Two-mode Dicke model of 5 + 10 qubits with a diamagnetic term

Qubits with Pauli matrices X, Y, Z form groups of N = 5 and 10, and Σₛ sums over group s. They couple to two untruncated modes through q = a + a†, q′ = b + b† and yₛ = ΣₛXᵢ/√Nₛ. In units of a's quantum,
H = a†a + b†b + 0.125Σ₁Zᵢ + 0.5Σ₂Zᵢ + 0.1q² + 0.25qy₁ + 0.3qy₂ − 0.6q′y₁ + 0.25q′y₂.
Enclose the ground energy E over all spin sectors, and ⟨q²⟩.

Bounds are rounded outwards (lower ones down, upper ones up), and product states' energies are rounded up. Gaps come from the printed numbers.

With |A|² = A†A, a†a = |a − a†|²/4 + q²/4 − 1/2, so the commuting coordinates x = (q, q′, y₁, y₂) have the potential xᵀKx/4, with K = [1.4, 0, 0.5, 0.6; 0, 1, −1.2, 0.5; 0.5, −1.2, 0, 0; 0.6, 0.5, 0, 0]. The qubits' splittings are Δ = 0.25, 1. If each group were an oscillator (Holstein–Primakoff), the squared frequencies would be the eigenvalues of diag(1, 1, 0.25, 1)(K + diag(0, 0, 0.25, 1)), so z⁴ − 3.4625z³ + 2.98z² + 0.099625z − 0.28815 = 0 and z ≈ −0.280, 0.370, 1.44, 1.94. A negative root means that ⟨X⟩ = 0 is unstable at large N, so there is no estimate. A product state with ⟨X⟩ = 0.991, −0.444, and each mode in its best Gaussian state, gives E ≤ −7.3091. Ritz's method on 19800 permutation-symmetric states about ⟨X⟩ = 0 gives E ≤ −7.3700, a gain of C ≈ 0.0609.

From below, subtract |A|²/4 for one operator A on each mode and each qubit, as if the ground state were a Gaussian in x.
For a: A = (a − a†) + 1.1539q − 0.0289q′ + 0.3401y₁ + 0.3064y₂. Its commutator leaves (1.1539 − 1)/2 = 0.07695.
For b: A = (b − b†) − 0.0289q + 0.9685q′ − 1.2877y₁ + 0.2833y₂. Its commutator leaves (0.9685 − 1)/2 = −0.01575.
For a qubit of group 1: A = −icY + 1.3622(X − y₁/√5) + (0.0154q − 0.0585q′ + 0.1076y₁ + 0.0142y₂)/√5. Its own X has the weight 1.3622 + (0.1076 − 1.3622)/5 = 1.11128, so c = 0.25/1.11128 ≈ 0.22497 makes the commutator supply 0.125Z. In the sum over the group, Σ(X − y/√N)² = N − y² and its cross terms cancel, so the group costs 5(c² + 1.3622²)/4 ≤ 2.3828.
For a qubit of group 2: A = −icY + 1.0655(X − y₂/√10) + (0.2595q + 0.24q′ + 0.2643y₁ + 0.9801y₂)/√10. Its own X has the weight 1.0655 + (0.9801 − 1.0655)/10 = 1.05696, so c = 1/1.05696 ≈ 0.94611, and the cost is 10(c² + 1.0655²)/4 ≤ 5.0761.
Let W's rows be the linear forms in x that end each A. What is left of K is
K + diag(0, 0, 1.3622², 1.0655²) − WᵀW = [0.00010217, −0.00004174, 0.00010119, 0.00007778; −0.00004174, 0.00015029, −0.00017106, 0.00008561; 0.00010119, −0.00017106, 0.00031729, 0.00003042; 0.00007778, 0.00008561, 0.00003042, 0.00035275].
That is positive semidefinite, with the nonzero pivots 1.0e-4, 1.3e-4, 9.1e-5, 1.4e-4, so E ≥ 0.07695 − 0.01575 − 2.3828 − 5.0761 = −7.3977.

With more digits, and with parts of W left out:
restriction | lower bound | gap/C | time
no x in the modes' A (adiabatic) | −8.401 | 17 | 10 ms
W diagonal | −8.328 | 16 | 10 ms
no q or q′ in the qubits' A | −7.450 | 1.3 | 10 ms
no y in the modes' A | −7.892 | 8.6 | 10 ms
no restriction | −7.3974 | 0.45 | 10 ms

Re-optimized squares give H + 0.05q² ≥ −7.3505 and H − 0.05q² ≥ −7.4497. Subtracting E ≤ −7.37 and dividing shows 0.39 ≤ ⟨q²⟩ ≤ 1.594 in the ground state, where a's vacuum has 1.

With one thing changed, and C taken afresh in each row:
change | product state's ⟨X⟩ | its energy | oscillator estimate | E | gap/C
mode–qubit couplings × 0.25 | 0, 0 | −5.533392 | −5.561053 | [−5.560274, −5.560200] | 0.0028
× 0.5 | 0.798, −0.062 | −5.615 | unstable | [−5.710, −5.697] | 0.16
× 0.75 | 0.967, −0.202 | −6.207 | unstable | [−6.288, −6.257] | 0.62
× 1.5 | 0.999, −0.844 | −11.780 | unstable | [−11.862, −11.814] | 1.4
× 2 | 1, −0.949 | −19.321 | unstable | [−19.388, −19.344] | 1.9
each N × 4 | 0.991, −0.444 | −29.511 | unstable | [−29.596, −29.571] | 0.42
each N × 20 | 0.991, −0.444 | −147.923 | unstable | [−148.007, −147.983] | 0.40